Relaxation of a shock in a biased exclusion process with up to 4 particles a site

A particle hops from a site with a to a neighbour with b at rate u(a)v(b) times 4/5 to the right and 1/5 to the left, where u(1…4) = 1, 1, 3, 3 and v(0…3) = 3, 3, 2, 1. Detailed balance makes minus the generator similar to a symmetric H = Σhᵢ on the infinite chain. Bound Δ, the infimum of its positive spectrum over finite changes to the empty chain, the full chain and the kink that is empty on the left and full on the right.

All bounds are rounded outwards (lower ones down, upper ones up). The percentage width comes from the printed bounds, as does the percentage after “more than”, which is rounded up.

By occupations, minus the generator has these nonzero blocks on one bond:
01 10 (and 1 more with this spectrum): [[3,−3], [−12,12]]/5, eigenvalues 0, 3
02 11 20: [[3,−3,0], [−12,15,−3], [0,−12,12]]/5, eigenvalues 0, 9/5, 21/5
03 12 21 30: [[9,−9,0,0], [−8,11,−3,0], [0,−12,14,−2], [0,0,−36,36]]/5, characteristic polynomial x(25x³ − 350x² + 1423x − 1674), eigenvalues 0, 2.09, 4.10, 7.81
04 13 22 31 40: [[9,−9,0,0,0], [−4,13,−9,0,0], [0,−8,10,−2,0], [0,0,−36,37,−1], [0,0,0,−36,36]]/5, eigenvalues 0, 1.70, 4.13, 6.40, 8.77
14 23 32 41: [[9,−9,0,0], [−4,10,−6,0], [0,−24,25,−1], [0,0,−36,36]]/5, characteristic polynomial x(25x³ − 400x² + 1933x − 2646), eigenvalues 0, 2.32, 5.73, 7.94
24 33 42: [[6,−6,0], [−12,15,−3], [0,−24,24]]/5, eigenvalues 0, 3, 6
The largest eigenvalue of any block is at most 44/5. The slowest blocks on two bonds are
001 010 100 (and 1 more with this spectrum): [[3,−3,0], [−12,15,−3], [0,−12,12]]/5, eigenvalues 0, 9/5, 21/5
002 011 020 101 110 200: [[3,−3,0,0,0,0], [−12,18,−3,−3,0,0], [0,−12,15,0,−3,0], [0,−12,0,15,−3,0], [0,0,−12,−12,27,−3], [0,0,0,0,−12,12]]/5, characteristic polynomial x(x − 3)(25x² − 150x + 153)(25x² − 225x + 378), eigenvalues 0, (15 − 6√2)/5, (45 − 3√57)/10, 3, (15 + 6√2)/5, …
3 particles: eigenvalues 0, 1.45, 2.36, 2.89, 3.72, …
4 particles: eigenvalues 0, 1.37, 2.01, 2.87, 3.45, …
5 particles: eigenvalues 0, 1.38, 2.45, 3.12, 3.63, …
6 particles: eigenvalues 0, 1.19, 2.87, 3.08, 4.67, …
7 particles: eigenvalues 0, 1.24, 3.23, 3.80, 4.38, …
8 particles: eigenvalues 0, 1.37, 2.66, 3.70, 4.40, …
9 particles: eigenvalues 0, 1.78, 2.97, 3.92, 5.46, …

Upper bounds. A lone particle or hole has the band w(1 − (4/5)cos k), with w = 3, so Δ ≤ 3/5. A kink's sector has exactly one zero mode, so by min–max the second level of any truncation is at least Δ. The configurations …00244…, …001144…, …003344…, …0010144…, …002044…, …0012344…, …004244…, …0034344… give [[9,−3,−6,0,0,0,0,0], [−12,27,0,−3,−3,−9,0,0], [−12,0,27,0,0,−9,−3,−3], [0,−12,0,27,0,0,0,0], [0,−12,0,0,24,0,0,0], [0,−4,−8,0,0,27,0,0], [0,0,−24,0,0,0,39,0], [0,0,−12,0,0,0,0,27]]/5, whose lowest level is about 0.507 and whose second is at most 3.54. A droplet, a few particles in the empty chain or holes in the full one, has no zero mode, so its first level counts. It is taken up to translation, at k = 0. Keeping more and more configurations:
sector of | configurations kept | Δ ≤ | seconds, including any abandoned larger truncations
…0044… | 5, 23, 226 | 2.53, 1.68, 0.990 | 0.7
…00144… | 7, 29, 272 | 2.65, 1.95, 0.966 | 0.6
…00244… | 8, 32, 290 | 3.54, 1.73, 0.860 | 0.7
…00344… | 7, 29, 272 | 3.23, 1.87, 0.918 | 0.8
…00200… | 3, 5, 9, 15, 31 | 1.33, 1.15, 1.09, 1.09, 1.09 | 0.05
…00300… | 6, 15, 45, 120, 496 | 2.22, 1.72, 1.58, 1.56, 1.56 | 1
…00400… | 7, 22, 95, 372 | 3.85, 2.51, 2.06, 1.98 | 1
…004100… | 12, 45, 238 | 4.72, 3.01, 2.48 | 1
…44244… | 3, 5, 9, 15, 31 | 1.85, 1.44, 1.28, 1.23, 1.21 | 0.05
…44144… | 6, 15, 45, 120, 496 | 3.12, 2.26, 1.94, 1.85, 1.82 | 1
…44044… | 7, 22, 95, 372 | 6.05, 3.59, 2.71, 2.50 | 1
…440344… | 12, 45, 238 | 6.24, 4.16, 3.29 | 1

Lower bounds. Let εₘ be the least nonzero level of m consecutive terms with open ends. Terms more than 1 apart commute, so their products are ≥ 0, and ‖h‖ ≤ 44/5. Squaring the block and adding its translates, as Knabe did, then gives Δ ≥ (mεₘ − 44/5)/(m − 1), which no length below makes positive. More flexibly, a semidefinite program makes Σᵢⱼhᵢhⱼ/(m − |i − j|) − γΣhᵢ/m + Y⊗1 − 1⊗Y ≥ 0 on the block, where Y acts on the excited states of m − 1 terms, within each class of strings that they connect. Over all translates Y cancels and only distant products are missing, so H² ≥ γH and Δ ≥ γ.
m | largest matrix | εₘ ≥ | particles in it | unknowns in Y | γ | seconds
2 | 19 | 1.185 | 6 | 30 | 0.548 | 0.1
3 | 85 | 0.9704 | 6 | 813 | 0.582 | 1
4 | 381 | 0.8287 | 10 | – | not run | 0.5

What mattered at m = 3. Each version of that inequality is limited by a worst block state (uncertified), whose products at distance 0, 1, … add up to about the best γ, in units of its energy. With Y = 0 it has 40, 45, 15% of its energy on successive terms, whereas Y forces equal shares.
version | % of its energy in the leading parts of h, by particles n on the bond | products by distance | γ
Y = 0 | n = 6: 26, n = 4: 20, n = 3: 20, n = 5: 20, the rest: 14 | 2.655, −2.497, 0.008 | 0.165
no products beyond distance 1 | n = 7: 29, n = 1: 28, n = 3: 11, n = 6: 10, the rest: 22 | 2.785, −2.210 | 0.574
full | n = 1: 31, n = 7: 30, n = 3: 10, n = 6: 9, the rest: 20 | 2.804, −2.224, 0.003 | 0.582

So 0.582 ≤ Δ ≤ 3/5, a width of 3.0% of the upper bound. No kink or droplet has a positive level more than 3.0% below the lower of the lone particle's and hole's bands.